Weighted clusters for the transverse-field Ising antiferromagnet on the doubly decorated triangular lattice, J = (1, 1), h = 0.4

Spins 1/2 with Pauli matrices X, Y, Z sit on the infinite triangular lattice with two extra sites in a row on every bond. Its 2D cell has seven sites (A, B1 to B6), and B2(−1,0) is B2 shifted by (−1,0) cells. Each cell's nine bonds form two symmetry classes:
class 1, J₁ = 1: A–B1, A–B2, A–B3, A–B4, A–B5, A–B6 (making six-arm stars)
class 2, J₂ = 1: B1–B2(−1,0), B3–B5(0,1), B4–B6(−1,1) (making dimers)
H = Σ J ZᵢZⱼ − h Σ Xᵢ counts each bond once, with h = 0.4. Bound the ground-state energy per site, e.

Bounds are rounded outwards (lower ones down, upper ones up), and a tiny safety margin can shift even round values. Unless stated otherwise, gaps and percentages come from the printed numbers.

Let z₁, z₂ be the means of ⟨ZZ⟩ over each class and x(A), x(B) those of ⟨X⟩ over each letter's sites. Then e = (6/7)z₁ + (3/7)z₂ − (2/35)x(A) − (12/35)x(B). A site's X term anticommutes with its half of its bonds, of norm 3 at an A site and 1 at a B site. Their squares add, so e ≥ −(1/7)√(0.4² + 3²) − (6/7)√(0.4² + 1²) ≥ −1.3556.

Any state bounds e from above. These repeat a unit along the given cell vectors, perhaps with commuting or disjoint gates on top, so that interval arithmetic can evaluate them on the infinite lattice.
optimized unit | repeated by | e ≤
14 unentangled spins | (1,0) (1,−2) | −1.0946
14 spins with 18 commuting gates exp(−iθSᶻSᶻ), one a bond, in local axes | (1,0) (1,−2) | −1.1113
one 15-site and one 13-site cluster | (2,−2) (1,1) | −1.1112
one 14-site cluster joined by two 4-site and one 2-site gate | (1,0) (1,−2) | −1.1113

For Anderson's cluster bound, spread one cell's total couplings, 6 for z₁, 3 for z₂, −0.4 for x(A) and −2.4 for x(B), over the matching terms in a cluster, to make an operator W. Averaged over its symmetry copies, ⟨W⟩ = 7e in the ground state, so e ≥ λ/7 for its lowest eigenvalue λ. The weights can be tuned, and other terms added with weights that cancel over equivalent places, since neither changes that average. These are six of 45 clusters tried with tuned weights, each the best trade-off of bound and simplicity in its size range, except V, picked as a weaker contrast:
I, a class-2 bond with its two neighbours: B1, B2(−1,0), A, A(−1,0)
II, a class-2 bond with its two neighbours and two further sites: B1, B2(−1,0), A, A(−1,0), B2, B1(−1,0)
III, a 9-site ring: A, B1, B2(−1,0), A(−1,0), B6(−1,0), B4(0,−1), A(0,−1), B3(0,−1), B5
IV, a 9-site ring with two of its twelve neighbours: A, B1, B2(−1,0), A(−1,0), B6(−1,0), B4(0,−1), A(0,−1), B3(0,−1), B5, B3(−1,0), B4
V, A with its six neighbours and four further sites: A, B1, B2, B3, B6, B4, B5, B3(0,−1), B6(−1,1), B5(0,1), B4(1,−1)
VI, a 9-site ring with four of its twelve neighbours: A, B1, B2(−1,0), A(−1,0), B6(−1,0), B4(0,−1), A(0,−1), B3(0,−1), B5, B3(−1,0), B4, B1(0,−1), B2(0,−1)

The table has certified lower bounds on e, with the number of free weights in brackets. The gap is from a row's best bound to the best trial state's energy, relative to that energy's magnitude, 1.1113.
cluster | sites | bonds by class | equal weights | tuned weights | added pair terms | added three-site terms | gap | seconds
I | 4 | 2+1 | −1.3224 | none free | none free | none free | 19% | <0.1
II | 6 | 4+1 | −1.3324 | −1.3221 (2) | −1.3220 (4) | −1.3220 (6) | 19% | 0.2
III | 9 | 6+3 | −1.1243 | none free | none free | none free | 1.2% | <0.1
IV | 11 | 8+3 | −1.1560 | −1.1216 (8) | −1.1197 (55) | not run | 0.76% | 8
V | 11 | 6+4 | −1.3271 | −1.3220 (3) | −1.3220 (20) | −1.3220 (129) | 19% | 3
VI | 13 | 10+3 | −1.1818 | −1.1207 (10) | not run | not run | 0.85% | 14
On IV, tuned weights close 77% of the gap from −1.1560 and added pair terms 4.3%. The 9 sites of III beat the 11 of V by 0.1977.

Number the sites of IV from 1 to 11. Each row's terms share its weight evenly.
for | terms | equal weight | mean in a ground state of that W | tuned weight
z₁ | 1–2, 3–4 | 1.5 | −0.896 | 1.984
z₁ | 1–9, 4–5 | 1.5 | −0.747 | 2.002
z₁ | 1–11, 4–10 | 1.5 | −0.916 | 0.089
z₁ | 6–7, 7–8 | 1.5 | −0.505 | 1.925
z₂ | 2–3 | 1 | −0.927 | 0.994
z₂ | 5–6, 8–9 | 2 | −0.796 | 2.006
x(A) | 1, 4 | −4/15 | 0.136 | −0.337
x(A) | 7 | −2/15 | 0.580 | −0.063
x(B) | 2, 3 | −0.6 | 0.231 | −0.801
x(B) | 5, 9 | −0.6 | 0.368 | −0.805
x(B) | 6, 8 | −0.6 | 0.442 | −0.794
x(B) | 10, 11 | −0.6 | 0.394 | 0
Equal weights let z₁ be −0.916 on 1–11 but −0.505 on the equivalent 6–7. Tuning gives these two terms the weights 0.045 and 0.96, and both means become −0.782 in a mixture of the tuned W's lowest states. With these rounded weights, interval Cholesky factorization proves W ≥ −7.8511, so e ≥ −1.1216.

That optimum still tells apart operators that the lattice makes equivalent. Added terms equalize the sets (a) and (b) in turn, each the best of up to four tried, using six of the 47 further free weights.
set | added terms | mean just before its turn | weight
(a) | Z₂Z₅, Z₃Z₉ | −0.322 | 0.154
(a) | Z₂Z₈, Z₃Z₆ | −0.322 | −0.077
(a) | Z₂Z₁₀, Z₃Z₁₁ | −0.507 | −0.271
(a) | Z₆Z₉, Z₅Z₈ | −0.314 | 0.194
(b) | Y₁Y₂, Y₃Y₄ | 0.179 | 0.006
(b) | Y₁Y₉, Y₄Y₅ | 0.160 | −0.063
(b) | Y₁Y₁₁, Y₄Y₁₀ | 0.166 | −0.006
(b) | Y₆Y₇, Y₇Y₈ | 0.209 | 0.063
The twelve earlier weights are now 2.28, 1.888, 0.384, 1.448, 1.17, 1.83, −0.335, −0.065, −0.908, −0.808, −0.672, −0.012. With this rounding, W ≥ −7.8401, so e ≥ −1.1201, a gain of 0.0015. With unrounded weights, the two steps bring 85% and 15% of the gain. The table's −1.1197 comes from a separate certificate, with all 55 free weights tuned to seven decimals.

The best lower bound is the table's entry for IV with added pair terms, whose certificate isn't printed. So −1.1197 ≤ e ≤ −1.1113, which is 0.0167 to 0.0251 below the unentangled state's −1.0946. Diagonalizing 14 sites with periods (1,0) (1,−2) gives an uncertified −1.1113.
uncertified mean | optimum of cluster IV | best trial state | difference × coefficient in e
z₁ | −0.7827 | −0.8009 | −0.0156
z₂ | −0.6902 | −0.6611 | 0.0125
x(A) | 0.2352 | 0.0910 | 0.0082
x(B) | 0.4069 | 0.3976 | 0.0032
The last column adds up to 0.0083, which differs from cluster IV's gap of 0.0084 owing to rounding.

Retuning cluster IV, without added terms, at other values of h gives these bounds, beside its uncertified means:
h | e ≥ | z₁ | z₂ | x(A) | x(B)
0 | −1.0001 | −0.74 | −0.86 | 0.003 | −0.001
0.2 | −1.0526 | −0.80 | −0.71 | 0.21 | 0.32
0.6 | −1.2071 | −0.75 | −0.66 | 0.34 | 0.49
0.8 | −1.3090 | −0.71 | −0.61 | 0.41 | 0.57
1.2 | −1.5602 | −0.59 | −0.49 | 0.57 | 0.72
Used as a trial state at another h, the original ground state has energy e + (−(1/7)x(A) − (6/7)x(B))(h − 0.4), which can't be below that row's bound. Since e ≤ −1.1113, h = 0.6 gives (1/7)x(A) + (6/7)x(B) ≤ (−1.2071 + 1.1113)/(−0.2) ≤ 0.479 and h = 0.2 gives (1/7)x(A) + (6/7)x(B) ≥ (−1.0526 + 1.1113)/0.2 ≥ 0.293.